Ising model on the rectangular lattice, with J₁, J₂, J₃, W and h

The infinite rectangular lattice consists of the integer points (x, y), with metric R² = x² + 2y². Each site has a spin σ = ±1, and H = Σ J σᵢσⱼ + Σ W σᵢσⱼσₖ − Σ h σᵢ, counting each pair once, with couplings labelled by symmetry class. W acts on every image of the straight row (0,0), (1,0), (2,0) (1 per site).

class | R² | example | pairs per site
1 | 1 | (0,0) to (1,0) | 1
2 | 2 | (0,0) to (0,1) | 1
3 | 3 | (0,0) to (1,1) | 2

Bound the ground-state energy per site, E₀, for (J₁, J₂, J₃, W, h) = (3, 2, 1, 1, 12), (4, 2, 1, −1, 13), (8, −7, −2, 3, 11), (−4, 1, −1, −1, 1) and (4, −1, 2, 1, 1).

With spatial averages M = ⟨σ⟩, C = ⟨σᵢσⱼ⟩ and T = ⟨σᵢσⱼσₖ⟩, the energy per site is E = J₁C₁ + J₂C₂ + 2J₃C₃ + WT − hM. An inequality that holds in every state of a small cluster can be averaged over all the cluster's symmetry images. That makes it a linear constraint on these moments in any configuration, periodic or not. Below, a, b, c, … are the values on a cluster's sites, in order, and brackets give the classes of their pairs. Each step adds a constraint that the last optimum violates, and minimizes E again. The steps were picked from a wider search, with the final certificate known.

For (3, 2, 1, 1, 12), E = −12M + 3C₁ + 2C₂ + 2C₃ + T. Term by term, E ≥ −20 at the moments (M, C₁, C₂, C₃, T) = (1, −1, −1, −1, −1).
On the pair a (0,0), b (1,0) [in class 1], L₁ = ⟨(1−a)(1−b)⟩ = 1 − 2M + C₁ ≥ 0. It was −2 at the last optimum; now linear programming gives E ≥ −14 at (1, 1, −1, −1, −1).
On (0,0), (1,1) [in class 3], L₂ = ⟨(1−a)(1−b)⟩ = 1 − 2M + C₃ ≥ 0. It was −2; now E ≥ −10 at (1, 1, −1, 1, −1).
On (0,0), (0,1) [in class 2], L₃ = ⟨(1−a)(1−b)⟩ = 1 − 2M + C₂ ≥ 0. It was −2; now E ≥ −8 at (0, −1, −1, −1, −1).
On the right triangle a (0,0), b (1,0), c (0,1) [ab in class 1; ac in 2; bc in 3], ⟨(a+b+c)²⟩ = 3 + 2C₁ + 2C₂ + 2C₃ ≥ 1, as the sum is odd, so L₄ = 1 + C₁ + C₂ + C₃ ≥ 0. It was −2; now E ≥ −22/3 at (1/3, −1/3, −1/3, −1/3, −1).
On the rectangle a (0,0), b (1,0), c (0,1), d (1,1) [ab, cd in 1; ac, bd in 2; ad, bc in 3], ⟨(a+b+c+d−1)²⟩ = 5 − 8M + 4C₁ + 4C₂ + 4C₃ ≥ 1, so L₅ = 1 − 2M + C₁ + C₂ + C₃ ≥ 0. It was −2/3; now E ≥ −7 at (1/2, 0, 0, 0, −1).
On (0,0), (1,0), (2,0), add these lines, whose means follow the arrows:
  −(a + c) → −2M
  −(ab + bc) → −2C₁
  2abc → 2T
Over 2³ states the least sum is −2, so L₆ = 1 − M − C₁ + T ≥ 0. It was −1/2; now E ≥ −13/2 at (1/2, 0, 0, 0, −1/2).
The certificate is E + 13/2 = (11/4)L₁ + (3/4)L₂ + (3/4)L₃ + (5/4)L₅ + L₆, in which no term is negative. From above, a search of periodic cells suggests σ = −1 only where x + 2y ≡ 0 mod 4 (4-site cell). Per cell 2 of 4, 2 of 4 and 4 of 8 pairs are antiparallel, which matches the optimum, so E₀ = −13/2.
Relative to the ordering energy (a uniformly random configuration’s energy minus this one’s), 13/2, the gap went 208%, 115%, 54%, 23%, 13%, 7.7%, 0, and dropping one constraint reopens it to 85% (L₁), 23% (L₂), 23% (L₃), 13% (L₅) or 7.7% (L₆). For general couplings the multipliers are (2J₁ − 2J₂ − 4J₃ + W + h)/4 on L₁, (4J₃ + h − 2J₁ − 2J₂ − 3W)/4 on L₂, (2J₂ + h − 2J₁ − 4J₃ − 3W)/4 on L₃, (2J₁ + 2J₂ + 4J₃ + 3W − h)/4 on L₅ and W on L₆. Varying h alone, the proof holds for 9 ≤ h ≤ 17. Below 9 the structure is beaten by σ = −1 only where x − y ≡ 0 mod 3 (3-site cell), with moments (1/3, −1/3, −1/3, 1/3, −1). Above 17 it is beaten by σ = +1 everywhere, with moments (1, 1, 1, 1, 1).

For (4, 2, 1, −1, 13), E = −13M + 4C₁ + 2C₂ + 2C₃ − T. With L₁ to L₆, E ≥ −15/2 at (1/2, 0, 0, 0, 1).
On the sites of L₆, add:
  −(a + c) → −2M
  ab + bc → 2C₁
  −2abc → −2T
Over 2³ states the least sum is −2, so L₇ = 1 − M + C₁ − T ≥ 0. It was −1/2; now E ≥ −7 at (1/2, 0, 0, 0, 1/2).
The certificate is E + 7 = (5/2)L₁ + (3/2)L₂ + (3/2)L₃ + (1/2)L₅ + L₇. Take σ = −1 only where 2x + y ≡ 0 mod 4 (4-site cell). Per cell 2 of 4, 2 of 4 and 4 of 8 pairs are antiparallel, which matches the optimum, so E₀ = −7.
Relative to the ordering energy, 7, the gap went 7.1%, 0, and dropping one constraint reopens it to 71% (L₁), 43% (L₂), 43% (L₃), 4.8% (L₅) or 7.1% (L₇). The simpler choice of σ = +1 everywhere has moments (1, 1, 1, 1, 1), so the certificate's nonzero term is L₅ = 2, and it lies (1/2)·2 = 1 above the lower bound.

For (8, −7, −2, 3, 11), E = −11M + 8C₁ − 7C₂ − 4C₃ + 3T. With L₁ to L₇, E ≥ −22 at (0, −1, 1, 1, −1).
On the sites of L₄, (a+b−c)² ≥ 1 gives L₈ = 1 + C₁ − C₂ − C₃ ≥ 0. It was −2; now E ≥ −15 at (1/3, −1/3, 1, −1/3, −1).
The certificate is E + 15 = 5L₁ + L₆ + 4L₈ + 3(1 − C₂) + 2(1 + T). Take σ = −1 only where x ≡ 0 mod 3 (3-site cell). Per cell 2 of 3, 0 of 3 and 4 of 6 pairs are antiparallel, which matches the optimum, so E₀ = −15.
Relative to the ordering energy, 15, the gap went 47%, 0, and dropping one constraint reopens it to 6.7% (L₁), 13% (L₆) or 47% (L₈). As M = 1/3 − (1/3)L₁ − (1/3)L₆ + (1/3)(1 + T), any configuration within ε of E₀ has 1/3 − (1/3)ε ≤ M ≤ 1/3 + (1/6)ε.

For (−4, 1, −1, −1, 1), E = −M − 4C₁ + C₂ − 2C₃ − T. With L₁ to L₈, E ≥ −8 at (0, 1, −1, 1, 1).
On the sites of L₄, (a−b+c)² ≥ 1 gives L₉ = 1 − C₁ + C₂ − C₃ ≥ 0. It was −2; now E ≥ −7 at (1, 1, 1, 1, 1).
The certificate is E + 7 = (1/2)L₃ + (1/2)L₉ + (7/2)(1 − C₁) + (3/2)(1 − C₃) + (1 − T). Take σ = +1 everywhere. Per cell 0 of 1, 0 of 1 and 0 of 2 pairs are antiparallel, which matches the optimum, so E₀ = −7.
Relative to the ordering energy, 7, the gap went 14%, 0, and dropping one constraint reopens it to 14% (L₉). Dropping just L₃ costs nothing. For general couplings the multipliers are h/2 on L₃, (2J₂ − h)/2 on L₉, (h − 2J₁ − 2J₂)/2 on (1 − C₁), (h − 2J₂ − 4J₃)/2 on (1 − C₃) and −W on (1 − T). Varying J₂ alone, the proof holds for 1/2 ≤ J₂ ≤ 5/2.

For (4, −1, 2, 1, 1), E = −M + 4C₁ − C₂ + 4C₃ + T. With L₁ to L₉, E ≥ −10 at (0, −1, 1, −1, −1).
On the sites of L₆, add:
  a + c → 2M
  ab + bc → 2C₁
  2abc → 2T
Over 2³ states the least sum is −2, so L₁₀ = 1 + M + C₁ + T ≥ 0. It was −1; now E ≥ −9 at (0, −1, 1, −1, 0).
The certificate is E + 9 = L₁ + L₁₀ + 2(1 + C₁) + (1 − C₂) + 4(1 + C₃). Take σ = −1 only where x ≡ 0 mod 2 (2-site cell). Per cell 2 of 2, 0 of 2 and 4 of 4 pairs are antiparallel, which matches the optimum, so E₀ = −9.
Relative to the ordering energy, 9, the gap went 11%, 0, and dropping one constraint reopens it to 11% (L₁₀). Dropping just L₁ costs nothing. The simpler choice of σ = +1 everywhere has moments (1, 1, 1, 1, 1), so the certificate's nonzero terms are L₁₀ = 4, 1 + C₁ = 2 and 1 + C₃ = 2, and it lies 4 + 2·2 + 4·2 = 16 above the lower bound.

The searches whose results were kept took 0.6 s.